Ground-space overlaps and the gap of a qutrit chain with a matrix-product ground state

On an infinite chain with the states |0⟩, |1⟩, |2⟩, Ω has amplitudes ⋯A(s₁)A(s₂)⋯, where
A(0) = [[0,0,0], [0,0,1], [1,0,0]]
A(1) = [[0,0,3], [0,0,0], [0,1,0]]
A(2) = [[1,0,0], [0,1,0], [0,0,2]]
In H = Σhᵢ, each h projects 3 adjacent sites on the kernel of their density matrix in Ω. Bound the bulk gap Δ.

All bounds are rounded outwards (lower ones down, upper ones up). Percentages come from the printed bounds.

The entries of A(s₁)A(s₂)A(s₃) give the 3-site states that occur in Ω:
(1,1): 3|102⟩ + 6|120⟩ + 3|210⟩ + |222⟩
(1,2): 3|112⟩ + 6|121⟩ + 3|211⟩
(1,3): 9|101⟩ + 3|110⟩ + 12|122⟩ + 6|212⟩ + 3|221⟩
(2,1): |002⟩ + 2|020⟩ + |200⟩
(2,2): |012⟩ + 2|021⟩ + |201⟩ + |222⟩
(2,3): 3|001⟩ + |010⟩ + 4|022⟩ + 2|202⟩ + |220⟩
(3,1): 3|010⟩ + |022⟩ + |100⟩ + 2|202⟩ + 4|220⟩
(3,2): 3|011⟩ + |101⟩ + |122⟩ + 2|212⟩ + 4|221⟩
(3,3): 6|012⟩ + 3|021⟩ + 2|102⟩ + |120⟩ + 6|201⟩ + 2|210⟩ + 8|222⟩
They span 9 of 27 dimensions. Products of length 2 span all 3×3 matrices and 3 sites have exactly 9 zero-energy states. So on any longer stretch those differ only by their end indices, and Ω is the infinite chain's only one.

Lower bounds. Let εₘ be the least nonzero level of m consecutive terms with open ends. Terms more than 2 apart commute, so their products are ≥ 0, and ‖h‖ ≤ 1. Squaring the block and adding its translates, as Knabe did, then gives Δ ≥ (mεₘ − 2²)/(m − 2), which no length below makes positive. A semidefinite program also finds a γ for which H² − γH splits into positive m-term pieces and positive distant products, so Δ ≥ γ.
m | largest matrix | εₘ ≥ | unknowns in the program | γ | seconds
3 | 51 | 0.2481 | 458 | 0.0783 | 0.3
4 | 141 | 0.1940 | 4210 | 0.0954 | 19
5 | 393 | 0.1682 | – | not run | 0.4

The transfer map E(X) = ΣA(s)XA(s)ᵀ is [[1,0,9], [0,1,1], [1,1,4]] on X₁₁,X₂₂,X₃₃, 1 on X₁₂ (likewise transposed) and [[2,3], [1,2]] on X₁₃,X₃₂ (likewise transposed). From (x + 1)(x − 1)³(x − 6)(x² − 4x + 1)² = 0 its top eigenvalue is λ = 6, with left eigenvector L = diag(1, 1, 5) and right R = diag(9, 1, 5). The next in modulus is 3.732, so the correlation length is 2.11.

Inner products of n-site ground states are entries of Eⁿ, here block by block:
E²: [[10,9,45], [1,2,5], [5,5,26]]; 1; [[7,12], [4,7]]
E³: [[55,54,279], [6,7,31], [31,31,154]]; 1; [[26,45], [15,26]]
They fix δ = ‖G_XY G_YZ − G_XYZ‖, where G projects on the zero-energy states of adjacent stretches X, Y, Z. Following Fannes, Nachtergaele and Werner, cover the chain by blocks XY of m terms, s = |X| = |Z| sites apart. Each is at least εₘ(1 − G), and those projectors add up to an operator with gap at least 1 − 2δ. Averaging over the s placements gives Δ ≥ (s/m)εₘ(1 − 2δ):
3+2+3 sites: δ ≤ 0.626, no bound
3+3+3 sites: δ ≤ 0.39, Δ ≥ (3/4)·0.1940·0.22 ≥ 0.0320
4+3+4 sites: δ ≤ 0.389, Δ ≥ (4/5)·0.1682·0.222 ≥ 0.0298
Nachtergaele's martingale method instead sorts an excitation by the leftmost site Z at which it leaves the ground space. If YZ has n sites and m terms, X is infinite and δ√n < 1, then Δ ≥ εₘ(1 − δ√n)²/m:
∞+4+1 sites: δ ≤ 0.248, δ√5 ≤ 0.555, Δ ≥ 0.2481·0.445²/3 ≥ 0.0163
∞+5+1 sites: δ ≤ 0.154, δ√6 ≤ 0.378, Δ ≥ 0.1940·0.622²/4 ≥ 0.0187
∞+6+1 sites: δ ≤ 0.0956, δ√7 ≤ 0.253, Δ ≥ 0.1682·0.747²/5 ≥ 0.0187

One site has density matrix [[5,0,0], [0,5,0], [0,0,11]]/21. A single mode Σₓe^(ikx)(Oₓ − ⟨O⟩)Ω is orthogonal to Ω, so Δ is at most its energy f/S, where f and S are the Fourier sums over all x of ⟨O₀†HOₓ⟩ and of the connected Cₓ = ⟨O₀†Oₓ⟩. Leaving out each O that repeats a bound:
O | ⟨O⟩ | C₀, C₁, C₂ | f | k | S | Δ ≤
|0⟩⟨0| | 5/21 | 80/441, −437/8820, 61/26460 | 0.342 − 0.159 cos k + 0.0164 cos 2k | π | 0.288 | 1.80
|0⟩⟨1| | 0 | 5/21, 5/84, 5/504 | 0.359 + 0.0286 cos k − 0.0241 cos 2k | 0 | 8/21 | 0.955
|0⟩⟨2| | 0 | 11/21, 5/63, 509/7560 | 0.5732 − 0.3288 cos k + 0.03166 cos 2k | 0 | 1.043 | 0.265
|2⟩⟨0| | 0 | 5/21, 5/63, 509/7560 | 0.3183 − 0.006781 cos k + 0.03344 cos 2k | 0 | 0.7575 | 0.456
|2⟩⟨2| | 11/21 | 110/441, 5/98, −5/588 | 0.576 + 0.278 cos k − 0.0570 cos 2k | π | 8/63 | 1.90
Optimizing a plane wave of one tensor that replaces the A's on 1, 2, 3, 4 sites (18, 54, 162, 486 parameters, 2 s) gives Δ ≤ 0.0994, 0.0985, 0.0979, 0.0979 at k = 0.

So 0.0954 ≤ Δ ≤ 0.0979, a width of 2.6% of the upper bound. Overlapping blocks reach 33% of the upper bound, and the martingale method 19%.